Temple and Schur bounds for Ni₄Cu₂ as a square bipyramid

Sites 1, 2, 3, 4 are Ni²⁺ (s = 1); sites 5, 6 are Cu²⁺ (s = 1/2). H = Σ J Sᵢ·Sⱼ over 12 bonds (model values, cm⁻¹):
J = 44 on 3–6
J = 40 on 1–5, 1–6, 2–5, 2–6, 3–5, 4–5, 4–6
J = −4 on 1–2, 1–4, 3–4
J = −3 on 2–3
Bound E(S), the lowest energy of total spin S, and find the ground state's spin.

Bounds are rounded outwards (lower ones down, upper ones up), and the squared elements w and the terms of Schur's sum are rounded up. Errors and differences come from the printed numbers.

With S(…) summing spins, H is H₀ = −4 S(1,3)·S(2,4) + 40 S(1,2,3,4)·S(5,6) plus V = S₂·S₃ + 4 S₃·S₆. If S(1,3), S(2,4), S(1,2,3,4) and S(5,6) have spins a, b, c and d, H₀ has Kambe's levels ε = 2 a(a+1) + 2 b(b+1) − 22 c(c+1) − 20 d(d+1) + 20 S(S+1). Piece by piece,
  S₃·S(2,6) ≥ −1×(3/2 + 1) = −2.5
  3 S₃·S₆ ≥ −3×(1/2)×(1 + 1) = −3
Pairs in several pieces get their full J: 3 + 1 = 4 on 3–6. So V ≥ −2.5 − 3 = −5.5.

By Weyl, a sector's nth level is at least its nth ε − 5.5; ρ is this bound for n = 2. Its first Kambe state has ⟨H⟩ = η ≥ E, where each bond of V adds J × projection factors × the dot product of the groups it joins. V's squared elements w to other states follow from 6j symbols, and only nonzero ones are listed. Temple gives E ≥ η − Σw/(ρ − η) if η < ρ. The Schur complement gives E ≥ L if L < ρ and Σ w/(ε − 5.5 − L) ≤ η − L.

S = 3, 13 multiplets: (a, b, c, d) = (2, 2, 4, 1) at ε = −216, (1, 2, 3, 1) at −48, (2, 1, 3, 1) at −48, (2, 2, 3, 1) at −40, …
  η = −216 + 1×(1/2)×(1/2)×4 + 4×(1/4)×(1/2)×(−5) = −217.5, and ρ = −53.5.
  To (1, 2, 3, 1) at −48: w = 4²×27/224 < 1.929
  To (2, 2, 3, 1) at −40: w = 4²×27/448 < 0.9643
  To (1, 2, 3, 0) at −8: w = 4²×9/56 < 2.572
  To (2, 2, 3, 0) at 0: w = 4²×9/112 < 1.286
  Temple: E ≥ −217.5 − 6.7513/164 ≥ −217.5412.
  Schur: L = −217.5361 works, as 1.929/164.0361 + 0.9643/172.0361 + 2.572/204.0361 + 1.286/212.0361 ≤ 0.01176 + 0.00561 + 0.01261 + 0.00607 = 0.03605 ≤ 0.0361.

S = 2, 21 multiplets: (a, b, c, d) = (1, 2, 3, 1) at ε = −168, (2, 1, 3, 1) at −168, (2, 2, 3, 1) at −160, (1, 1, 2, 1) at −44, …
  η = −168 + 1×(1/2)×(1/2)×2 + 4×(1/6)×(1/2)×(−4) = −1013/6, between −168.83334 and −168.83333. The lowest ε is degenerate, so Weyl's E ≥ −173.5 stands.

Diagonalization certifies −217.534959 ≤ E(3) ≤ −217.534958. Errors from that upper end, relative to η − E ≈ −217.5 + 217.534958 = 0.034958, with Schur and Ritz keeping the lowest Kambe states exactly:
  Weyl: ≥ −221.5 (11342%)
  Temple: ≥ −217.5412 (18%)
  1 state: ≥ −217.5361 (3.3%), ≤ −217.5 (100%)
  3 states: ≥ −217.53561 (1.9%), ≤ −217.5113 (68%)
  6 states: ≥ −217.53512 (0.46%), ≤ −217.5290 (17%)
  10 states: ≥ −217.534959 (<0.01%), ≤ −217.534958 (<0.01%)

For other spins Weyl gives E(1) ≥ −129.5 from (1, 1, 2, 1), E(0) ≥ −85.5 from (0, 1, 1, 1), E(4) ≥ −61.5 from (2, 2, 4, 1), and no less for the rest. So S = 3 is lowest, by between −173.5 + 217.534958 = 44.034958 and −168.83333 + 217.534959 = 48.701629 cm⁻¹.